Which operators carry a lower bound: 4 electrons in 4 orbitals of formaldehyde beside the allyl cation, 2.20 Å apart

Formaldehyde beside the allyl cation, stacked in parallel 2.20 Å apart (atoms 1 to 4 are the first one's). Bond lengths in Å: C5–C6, C6–C7 1.38. We keep 4 electrons in 4 localized RHF/6-31G* orbitals, and freeze the other 34. Filled in the mean field: 1 = π(C5–C6–C7), 2 = p(O). Empty: 3 = π*(C6–C7), 4 = π*(C5–C6).

Let a_p and b_p remove an up and a down electron from orbital p, and E_pq = a_p†a_q + b_p†b_q. Then H = Σ h_pq E_pq + ½ Σ (pq|rs) (E_pq E_rs − δ_qr E_ps) is defined by these rounded integrals, with h_pq = h_qp and (pq|rs) = (qp|rs) = (rs|pq). Any others are set to zero. That can drop small repulsion integrals, apart from their mean field, which we add to h. With that and the rounding, this H is only a model of the active space. Energies are in millihartree.
h11 = −1520, h22 = −1858, h33 = −1181, h44 = −1156, h12 = 7, h13 = −31, h14 = 78, h23 = −18, h24 = 3, h34 = −63
(11|11) = 427, (11|22) = 218, (11|33) = 351, (11|44) = 425, (22|22) = 743, (22|33) = 238, (22|44) = 202, (33|33) = 551, (33|44) = 283, (44|44) = 512
(13|13) = 71, (14|14) = 114, (23|23) = 3, (34|34) = 21
(11|13) = 45, (11|14) = −35, (11|23) = −5, (11|34) = −24, (22|13) = −7, (22|14) = −22, (22|23) = 26, (22|24) = −3, (22|34) = −2, (33|12) = 4, (33|13) = −87, (33|14) = −62, (33|23) = −13, (33|34) = −12, (44|12) = −2, (44|13) = 74, (44|14) = 44, (44|23) = −3, (44|34) = −2
(12|13) = −3, (13|23) = 4, (13|34) = −14, (14|23) = 2, (14|24) = −2, (14|34) = 44

E₀ is the lowest energy of this finite-basis H for 4 electrons with total spin 0. ⟨H⟩ is linear in the moments γ_pq = ⟨E_pq⟩ and Γ(pq|rs) = ⟨E_pq E_rs⟩ − δ_qr γ_ps, the spin-free one- and two-electron reduced density matrices (RDMs). As H is real, we can take the state to be real, with γ_pq = γ_qp and Γ(pq|rs) = Γ(rs|pq) = Γ(qp|sr). Minimizing ⟨H⟩ over all values of the moments that meet a chosen set of necessary conditions is a semidefinite program, and gives a lower bound (the variational 2-RDM method, or bootstrap).

Our operators are the excitations E_pq, the triplet excitations M_pq = √6 b_p†a_q, the singlet pairs S_pq = b_q a_p + b_p a_q, the triplet pairs T_pq = √6 a_q a_p, the hole pairs S† and T†, and c_p = √2 a_p and c†. The square roots only clear fractions. Averaging a state over all directions of its spin leaves γ and Γ unchanged, so we always do so, for trial states too. Then γ and Γ determine the averages of our operators' products. Normal ordering gives
⟨E_pq†E_rs⟩ = δ_pr γ_qs + Γ(qp|rs)
⟨M_pq†M_rs⟩ = 3δ_pr γ_qs − Γ(qp|rs) − 2Γ(qs|rp)
⟨S_pq†S_rs⟩ = Γ(pr|qs) + Γ(ps|qr)
⟨T_pq†T_rs⟩ = Γ(pr|qs) − Γ(ps|qr)
For holes, add 2δ_pq w_rs + 2δ_rs w_pq − δ_ps w_rq − δ_rq w_ps to each Γ(pq|rs), where w = δ − γ.

The N-representability conditions that we impose are:
- Sum rules, two for the number of electrons and one for the total spin: R = Σ γ_pp − 4, R_pq = Σ_r Γ(pq|rr) − 3γ_pq and V_pq = Σ_r Γ(pr|rq) are zero.
- Box bounds: 0 ≤ γ_pp ≤ 2, 0 ≤ Γ(pp|qq) ≤ 4, and any other γ is within ±1 and Γ within ±2.
- ⟨A†A⟩ ≥ 0 for each single operator A above.
- The square O†O has ⟨O†O⟩ ≥ 0 for every real combination O of the operators in a chosen basis, so that their moment matrix ⟨A†B⟩ is positive semidefinite. It has a block for each type of operator, and the constant 1 counts as type E. Complete blocks give the P (S, T), Q (S†, T†) and G (E, M) conditions.

This H is small enough to diagonalize, so we do that first. To make a trial state, we take the main kets of the exact lowest state, and optimize and round their amplitudes. This trial state, which we don't normalize, gives an upper bound. In its kets, pq creates the singlet pair a_p†b_q† + a_q†b_p†, and pp creates a_p†b_p†.
ψ = 500|11 22⟩ − 78|22 44⟩ − 41|22 33⟩ − 16|22 34⟩ + 15|14 22⟩ + 3|12 33⟩ − 3|13 22⟩ − 2|11 23⟩ − |14 23⟩
Its energy is U ≈ −4737.777, and its correlation energy, counted from its first ket, is 24. The orbitals hold 1.93, 2.00, 0.02 and 0.05 electrons. By the gap we mean U minus the lower bound, and by a gain or loss a rise or fall of the lower bound. We also use E₀ to judge our progress and decide when to stop.

We start with all 73 operators in the basis. The bound is then −4737.805, and the gap is 0.028. Adding the T1 and T2 conditions as well, ⟨O†O + OO†⟩ ≥ 0 for every cubic O, would leave 0.024. The question is which of our operators the bound needs, if we let the gap grow to a limit of about 5.6. Choices are made before rounding, and ties or very near ties are broken arbitrarily. Gains, losses and computed bounds follow from the rounded gaps, so a very small gain or loss shows as zero. Moments, matrix entries, weights and other diagnostics are each rounded from unrounded values, so they can disagree in the last digits, or show as zero when small. Numbers are computed in floating point unless they are called proved. Proved bounds are rounded outwards, and the windows between them come from the printed numbers, as do percentages. By the minimizer we mean the optimal moments, taken near their analytic centre if they aren't unique.

Leaving aside the smallest blocks:
block | operators | gap without it | gap with no other block
E | 17 | 0.118 | 31.8
M | 16 | 0.075 | 26.97
S | 10 | 8.02 | 397
S† | 10 | 0.042 | 606
T | 6 | 0.028 | 2604
T† | 6 | 0.028 | 2604

The dual solution is a certificate: it writes ⟨H⟩ as the bound plus nonnegative terms, such as weighted squares. A term's slack is its value in ψ, so the slacks add up to the gap and show where the bound, or ψ, falls short. In a tight certificate, an operator's square can therefore have a large weight only if the operator nearly annihilates ψ. A certificate's split into squares isn't unique, so squares that we quote in different places can come from different splits.

These are some of the certificate's main squares:
weight | operator | slack
141 | S44 − 0.27 S34 + 0.17 S13 + 0.15 S11 + … | 0.01
130 | S33 − 0.42 S13 + 0.21 S34 + 0.09 S11 + … | 0.01
92 | E13 − 0.16 E21 + 0.15 E23 − 0.19 + … | 0.002
24 | E14 − 0.43 E24 + 0.2 E23 + 0.16 E41 + … | 0.001
22 | M14 − 0.42 M44 − 0.15 M41 + 0.13 M13 + … | 0.001
To see why S44 and S11 go together, note that S44|22 44⟩ = S11|11 22⟩. These kets have amplitudes −78 and 500 in ψ, so they cancel in S44 + 0.16 S11. Its square averages to 0.00006 in ψ, against 0.094 for S44 alone.
Note that S33|22 33⟩ = S11|11 22⟩. These kets have amplitudes −41 and 500 in ψ, so they cancel in S33 + 0.082 S11. Its square averages to 0.00028 in ψ, against 0.026 for S33 alone.
Since E13 takes an electron from the nearly empty π*(C6–C7), it nearly annihilates ψ, and its square averages to only 0.015 there.

We first remove the whole of blocks S†, T, T†, c and c†, which leaves a gap of 0.042. We then try removing each operator in turn, and drop E12, E21, E22, E24, E34, E42, E43, M22, M32, M42 and S24, which add little. That leaves a gap of 0.059. From here we remove one operator at a time. Removing an operator is like adding an infinite ε to its diagonal entry in the moment matrix. As ε grows, the bound falls at the rate Z, the operator's diagonal entry in the certificate's Gram matrix. But Z shrinks as other operators take over, at first over the range r = −Z/(dZ/dε). So Zr is a rough guide to the loss. It is usually too low, and far too low if the others can't take over fully. One extra solve gives Z and r for every operator, from the interior-point solver's Hessian on the central path at a barrier weight of gap/200. The first time, we try every removal by solving again. After that we try the four with the least Zr, five at random, and those that lost least when last tried. We take the one that loses least, and the tables show it with a random sample of the others that we tried.

With 32 operators left, the gap is 0.059. We try 32 removals, and show 6.
operator | Z | r | Zr | loss
E23 | 7.1 | 0.0010 | 0.007 | 0.074
E32 | 0.015 | 1.3 | 0.020 | 0.035
E44 | 25 | 0.0010 | 0.025 | 0.034
M43 | 17 | 0.0036 | 0.061 | 0.226
S23 | 0.39 | 0.021 | 0.008 | 0.017
S44 | 160 | 0.0030 | 0.48 | 2.049
We remove S23, which takes a singlet pair from p(O) and π*(C6–C7). That makes E14 matter more: its loss rises from 0.168 to 0.228.
The new minimizer has Γ(13|44) = −0.0024 (−0.0019 in ψ; coefficient 148 in ⟨H⟩, counting every term with this moment) and Γ(24|33) = −0.0020 (0.0000 in ψ; coefficient 0 in ⟨H⟩). For A = S14, B = S34, C = S23 and D = S12,
⟨A†A⟩ = Γ(11|44) + Γ(14|41) = 0.00352
⟨A†B⟩ = Γ(13|44) + Γ(14|43) = −0.00382, ⟨B†B⟩ = Γ(33|44) + Γ(34|43) = 0.00443
⟨A†C⟩ = Γ(12|43) + Γ(13|42) = −0.00183, ⟨B†C⟩ = Γ(23|34) + Γ(24|33) = −0.0011, ⟨C†C⟩ = Γ(22|33) + Γ(23|32) = 0.0158
⟨A†D⟩ = Γ(11|24) + Γ(12|41) = 0.001, ⟨B†D⟩ = Γ(13|24) + Γ(14|23) = −0.021, ⟨C†D⟩ = Γ(12|23) + Γ(13|22) = −0.014, ⟨D†D⟩ = Γ(11|22) + Γ(12|21) = 1.93
So O = A + 0.9B + 0.2C + 0.01D has ⟨O†O⟩ = −0.00048, against 0.00048 in ψ.

With 31 operators left, the gap is 0.076. We try 14 removals, and show 9.
operator | Z | r | Zr | loss
1 | 95 | 0.00042 | 0.040 | 0.044
E11 | 24 | 0.0016 | 0.038 | 0.043
E32 | 0.019 | 1.4 | 0.027 | 0.045
E33 | 20 | 0.0016 | 0.032 | 0.040
M13 | 17 | 0.0023 | 0.039 | 1.793
M24 | 2.6 | 0.0016 | 0.004 | 12.07
M34 | 1.6 | 0.0032 | 0.005 | 0.048
M43 | 20 | 0.0044 | 0.088 | 0.319
S34 | 36 | 0.00073 | 0.026 | 0.043
We remove E33, which counts the electrons in π*(C6–C7). That makes M14 matter more: its loss rises from 0.110 to 0.263.

Next we remove E11, which leaves a gap of 0.119.

With 29 operators left, the gap is 0.119. We try 12 removals, and show 7.
operator | Z | r | Zr | loss
E13 | 44 | 0.0020 | 0.088 | 0.144
E14 | 29 | 0.0017 | 0.049 | 0.360
E23 | 1.0 | 0.0082 | 0.008 | 0.073
E32 | 0.026 | 1.5 | 0.039 | 0.066
E44 | 0.21 | 0.047 | 0.010 | 0.016
M24 | 2.9 | 0.0027 | 0.008 | 12.09
S11 | 3.8 | 0.20 | 0.76 | 7.76
We remove E44, which counts the electrons in π*(C5–C6).

With 28 operators left, the gap is 0.135. We try 10 removals, and show 8.
operator | Z | r | Zr | loss
1 | 0.031 | 0.31 | 0.010 | 0.017
E13 | 41 | 0.0028 | 0.11 | 0.131
E23 | 1.3 | 0.012 | 0.016 | 0.095
E32 | 0.025 | 1.4 | 0.035 | 0.062
M14 | 31 | 0.0034 | 0.11 | 0.548
M34 | 7.7 | 0.021 | 0.16 | 0.500
M43 | 35 | 0.011 | 0.39 | 1.309
S34 | 39 | 0.0015 | 0.059 | 0.071
We remove the constant.

With 27 operators left, the gap is 0.152. We try 15 removals, and show 9.
operator | Z | r | Zr | loss
E13 | 44 | 0.0041 | 0.18 | 0.143
E31 | 0.43 | 0.43 | 0.18 | 0.175
E32 | 0.024 | 1.3 | 0.031 | 0.057
M12 | 0.053 | 0.23 | 0.012 | 0.321
M13 | 48 | 0.016 | 0.77 | 5.78
M14 | 31 | 0.0043 | 0.13 | 0.576
M24 | 2.8 | 0.0037 | 0.010 | 12.09
M33 | 30 | 0.011 | 0.33 | 156.0
S22 | 0.0072 | 19 | 0.14 | 0.240
We remove E32, which moves an electron from p(O) to π*(C6–C7). That makes M41 matter more: its loss rises from 0.291 to 0.528.

With 26 operators left, the gap is 0.209. We try 11 removals, and show 7.
operator | Z | r | Zr | loss
E13 | 36 | 0.0044 | 0.16 | 0.125
E23 | 3.9 | 0.030 | 0.12 | 0.565
M23 | 23 | 0.018 | 0.41 | 157.1
M24 | 3.8 | 0.0050 | 0.019 | 12.11
M44 | 40 | 0.011 | 0.44 | 13.64
S12 | 0.062 | 4.1 | 0.25 | 0.433
S34 | 44 | 0.0033 | 0.15 | 0.204
We remove E13, which moves an electron from π*(C6–C7) to π(C5–C6–C7). That makes M14 matter more: its loss rises from 1.093 to 1.578.
The new minimizer has Γ(13|31) = −0.0072 (0.000 in ψ; coefficient 71 in ⟨H⟩), γ11 = 1.94, γ33 = 0.0192, Γ(13|13) = −0.157, Γ(13|14) = −0.061, Γ(13|41) = 0.00 and Γ(14|41) = 0.00. For O = E13 + 0.08 E31 + 0.03 E41,
⟨O†O⟩ = [γ33 + Γ(13|31)] + 0.0064[γ11 + Γ(13|31)] + 0.0009[γ11 + Γ(14|41)] + 0.16Γ(13|13) + 0.06Γ(13|14) + 0.0048Γ(13|41) = 0.0120 + 0.0124 + 0.0017 − 0.0251 − 0.0037 + 0.0000 = −0.0027, against 0.00025 in ψ.

With 25 operators left, the gap is 0.334. We try 11 removals, and show 7.
operator | Z | r | Zr | loss
E14 | 10 | 0.010 | 0.10 | 0.414
E31 | 0.023 | 1.0 | 0.023 | 0.039
M12 | 0.11 | 0.39 | 0.043 | 0.529
M34 | 13 | 0.091 | 1.2 | 1.531
M44 | 46 | 0.014 | 0.64 | 14.23
S12 | 0.089 | 3.6 | 0.32 | 0.470
S22 | 0.015 | 28 | 0.42 | 5.93
We remove E31, which moves an electron from π(C5–C6–C7) to π*(C6–C7).
The new minimizer has Γ(14|23) = −0.08 (−0.01 in ψ; coefficient 4 in ⟨H⟩). For A = E14, B = E23, C = E41 and D = E31,
⟨A†A⟩ = γ44 + Γ(14|41) = 0.0555
⟨A†B⟩ = Γ(14|32) = 0.0042, ⟨B†B⟩ = γ33 + Γ(23|32) = 0.0132
⟨A†C⟩ = Γ(14|14) = −0.3043, ⟨B†C⟩ = Γ(14|23) = −0.0823, ⟨C†C⟩ = γ11 + Γ(14|41) = 1.939
⟨A†D⟩ = Γ(13|14) = −0.062, ⟨B†D⟩ = Γ(13|23) = −0.036, ⟨C†D⟩ = Γ(13|41) = 0.00, ⟨D†D⟩ = γ11 + Γ(13|31) = 1.93
So O = A + 0.8B + 0.2C + 0.05D has ⟨O†O⟩ = −0.0041, against 0.0065 in ψ.

With 24 operators left, the gap is 0.373. We try 7 removals, and show 5.
operator | Z | r | Zr | loss
E14 | 8.8 | 0.013 | 0.11 | 0.387
M12 | 0.11 | 0.40 | 0.044 | 0.530
M24 | 4.2 | 0.014 | 0.059 | 12.15
M43 | 48 | 0.053 | 2.5 | 4.62
S22 | 0.014 | 29 | 0.41 | 5.93
We remove E14, which moves an electron from π*(C5–C6) to π(C5–C6–C7). That makes M14 matter more: its loss rises from 1.569 to 5.37.
The new minimizer has Γ(14|23) = −0.21 (−0.01 in ψ; coefficient 4 in ⟨H⟩), Γ(14|32) = −0.016 (0.001 in ψ; coefficient 4 in ⟨H⟩), γ11 = 1.94, γ33 = 0.022, γ44 = 0.055, Γ(14|14) = −0.31, Γ(14|41) = 0.003 and Γ(23|32) = 0.001. For O = E23 + 0.9 E14 + 0.2 E41,
⟨O†O⟩ = [γ33 + Γ(23|32)] + 0.81[γ44 + Γ(14|41)] + 0.04[γ11 + Γ(14|41)] + 1.8Γ(14|32) + 0.4Γ(14|23) + 0.36Γ(14|14) = 0.023 + 0.047 + 0.078 − 0.029 − 0.084 − 0.112 = −0.077, against 0.011 in ψ.

Next we remove these, with the gap after each: E23 → 0.849; E41 → 0.849.

With 21 operators left, the gap is 0.849. We try 7 removals.
operator | Z | r | Zr | loss
M12 | 0.33 | 0.18 | 0.059 | 0.509
M21 | 23 | 0.018 | 0.41 | 2.41
M41 | 1.3 | 0.85 | 1.1 | 2.18
S12 | 0.069 | 2.2 | 0.15 | 0.273
S22 | 0.020 | 17 | 0.34 | 5.91
S33 | 50 | 0.041 | 2.1 | 11.40
S34 | 24 | 0.010 | 0.24 | 0.598
We remove S12, which takes a singlet pair from π(C5–C6–C7) and p(O). That makes M41 matter more: its loss rises from 2.18 to 13.15.
The new minimizer has Γ(13|23) = −0.09 (−0.01 in ψ; coefficient 8 in ⟨H⟩) and Γ(23|23) = −0.08 (0.00 in ψ; coefficient 3 in ⟨H⟩). For A = S33, B = S11, C = S12 and D = S22,
⟨A†A⟩ = 2Γ(33|33) = 0.0344
⟨A†B⟩ = 2Γ(13|13) = −0.307, ⟨B†B⟩ = 2Γ(11|11) = 3.85
⟨A†C⟩ = 2Γ(13|23) = −0.174, ⟨B†C⟩ = 2Γ(11|12) = 0.00, ⟨C†C⟩ = Γ(11|22) + Γ(12|21) = 1.95
⟨A†D⟩ = 2Γ(23|23) = −0.16, ⟨B†D⟩ = 2Γ(12|12) = 0.00, ⟨C†D⟩ = 2Γ(12|22) = −0.01, ⟨D†D⟩ = 2Γ(22|22) = 3.93
So O = A + 0.1B + 0.1C + 0.04D has ⟨O†O⟩ = −0.010, against 0.023 in ψ.

With 20 operators left, the gap is 1.122. We try 10 removals, and show 7.
operator | Z | r | Zr | loss
M12 | 0.48 | 0.19 | 0.091 | 0.482
M21 | 22 | 0.022 | 0.48 | 4.07
M23 | 25 | 0.10 | 2.5 | 188.2
M31 | 0.58 | 4.9 | 2.8 | 27.41
M33 | 30 | 0.046 | 1.4 | 156.1
S13 | 47 | 0.013 | 0.61 | 1.411
S33 | 43 | 0.062 | 2.7 | 11.36
We remove M12, which moves an electron from p(O) to π(C5–C6–C7) and flips its spin. That makes M34 matter more: its loss rises from 2.40 to 15.02.
The new minimizer has Γ(12|12) = 1.57 (0.00 in ψ; coefficient 0 in ⟨H⟩), γ11 = 1.94, γ22 = 1.98, Γ(11|22) = 3.86 and Γ(12|21) = −1.91. For O = M12 + M21,
⟨O†O⟩ = [3γ22 − 2Γ(11|22) − Γ(12|21)] + [3γ11 − 2Γ(11|22) − Γ(12|21)] − 6Γ(12|12) = 0.13 + 0.01 − 9.42 = −9.28, against 0.20 in ψ.

With 19 operators left, the gap is 1.604. We try 12 removals, and show 6.
operator | Z | r | Zr | loss
M11 | 16 | 0.10 | 1.6 | 84.0
M21 | 17 | 0.028 | 0.48 | 40.1
M33 | 35 | 0.094 | 3.3 | 168.2
M34 | 21 | 0.36 | 7.6 | 15.02
M44 | 43 | 0.043 | 1.8 | 93.5
S34 | 18 | 0.017 | 0.31 | 0.634
We remove S34, which takes a singlet pair from π*(C6–C7) and π*(C5–C6).
The new minimizer has Γ(13|44) = −0.028 (−0.002 in ψ; coefficient 148 in ⟨H⟩). For A = S14 and B = S34,
⟨A†A⟩ = Γ(11|44) + Γ(14|41) = 0.005
⟨A†B⟩ = Γ(13|44) + Γ(14|43) = −0.0145, ⟨B†B⟩ = Γ(33|44) + Γ(34|43) = 0.013
So O = A + 0.8B has ⟨O†O⟩ = −0.010, against 0.0001 in ψ.

Next we remove S13, which leaves a gap of 3.67.

Every removal that we try now would take the gap past our limit, so we stop. A check of all the removals shows that the cheapest, of S14, would raise it to 5.94. We end with these 17 operators, for which the bound is −4741.45 and the gap is 3.67:
Block M: all but M12, M22, M32 and M42
Block S: S11, S14, S22, S33, S44

Losses don't add. Two operators that can stand in for each other lose more together than the sum, and two that need each other lose less. We try a random 40 of the 107 pairs that share an orbital or a block. These are the three that lose most relative to the sum, the two that lose least, and two more at random:
A | B | without A | without B | without both
M11 | M44 | 126.2 | 116.7 | 176.2
M14 | S14 | 60.3 | 2.27 | 153.4
M14 | S44 | 60.3 | 7.91 | 354
M21 | M43 | 41.3 | 87.1 | 237.8
M21 | S14 | 41.3 | 2.27 | 43.4
M41 | S11 | 16.60 | 10.69 | 222.4
S11 | S44 | 10.69 | 7.91 | 13.25

For comparison, a greedy search upwards from an empty basis picks these, with the gap after each: M13 and M33 → 2274; M43 → 2050; M34 → 1814; M14 → 1286; M11 → 980; M22 → 704; M23 → 450; M41 → 273.3; M31 → 124.7; M24 → 75.8; M21 → 35.5; T13 and T14 → 17.09; M32 → 10.74; S11 and S44 → 8.73.

For a proof in whole numbers, we take the conditions that we chose, and leave out operators or split blocks wherever that loses little. We then search for whole numbers near their sum-of-squares certificate for 100⟨H⟩, by lattice reduction and simulated annealing, having found nothing good enough for 4⟨H⟩, 10⟨H⟩, 20⟨H⟩ or 40⟨H⟩. Each Gram matrix Z below is given by its lower triangle. It is positive semidefinite, since in Gaussian elimination every pivot is positive, and so Σ Z_AB ⟨A†B⟩ ≥ 0.

M44: 5640
M43: −2413 5531
M33: 1107 −100 5337
M14: −3335 −2002 −400 5206
M13: −234 1282 4181 −320 4672
M23: 1033 0 1300 66 −367 4225
M24: −100 0 −100 −166 0 −1796 3618
M34: 617 2968 −1363 −3153 −743 0 −66 3084
M21: 299 0 100 0 100 1142 −900 −133 1521
M11: 2163 −990 307 −1003 −581 1167 −100 256 0 1123
M41: 485 363 0 −806 −46 66 67 535 0 175 131
M31: 0 −179 −372 46 −336 −133 −133 18 −34 −10 −9 46
Pivots: 5640, 4499, 5089, 563, 1002, 620, 921, 5.6, 20, 3.9, 0.03, 0.002

S14: 15012
S44: 375 6968
S33: −2083 4977 4629
S11: −542 1641 1271 413
S22: 0 0 75 0 8
Pivots: 15012, 6959, 705, 0.04, 0.03

Single squares, with |O|² = O†O: 17332|S22†|² + 1762|T14†|²
Sum rules: −98561 R + 18872 R11 − 466 R12 + 3170 R13 − 8000 R14 + 5970 R22 + 1200 R23 − 200 R24 + 26278 R33 − 7584 R34 + 21466 R44 + 5021 V11 + 466 V12 + 2284 V13 − 1800 V14 − 3500 V22 + 4000 V23 − 400 V24 + 8025 V33 − 3594 V34 + 7118 V44
Subtract the averages of all these from 100⟨H⟩. For example, these coefficients of 100⟨H⟩ split as follows:
γ14: 15600 = −8400 (M) + 24000 (sum rules)
Γ(11|14): −7000 = 4968 (M) − 2168 (S) − 9800 (sum rules)
Γ(13|13): 7100 = 2016 (M) + 5084 (S)
Γ(14|14): 11400 = 4836 (M) + 6564 (S)
Γ(14|22): −4400 = 3600 (M) − 8000 (sum rules)
The remainder is −474144 + 2γ12 − 2γ13 − γ22 + γ44 − 2Γ(11|23) + 388Γ(11|44) − 2Γ(12|33) − 2Γ(12|34) − 2Γ(13|22) + 2Γ(13|23) − 2Γ(13|24) + 2Γ(13|44) + 2Γ(14|24) − 2Γ(14|34) − 2Γ(14|42) + 2Γ(22|33) + 2Γ(23|42) + 2Γ(23|44) + 2Γ(34|44), which by the box bounds is at least −474202.
So E₀ ≥ −474202/100. The computed bound was −4741.45, so this shorter proof gives up 0.57.

With the trial state, we have proved −4742.02 ≤ E₀ ≤ −4737.77, a window of 4.25, or 18% of ψ's correlation energy. Our earlier diagonalization gave E₀ ≈ −4737.80, so the lower bound is off by 4.22 and the upper by 0.03.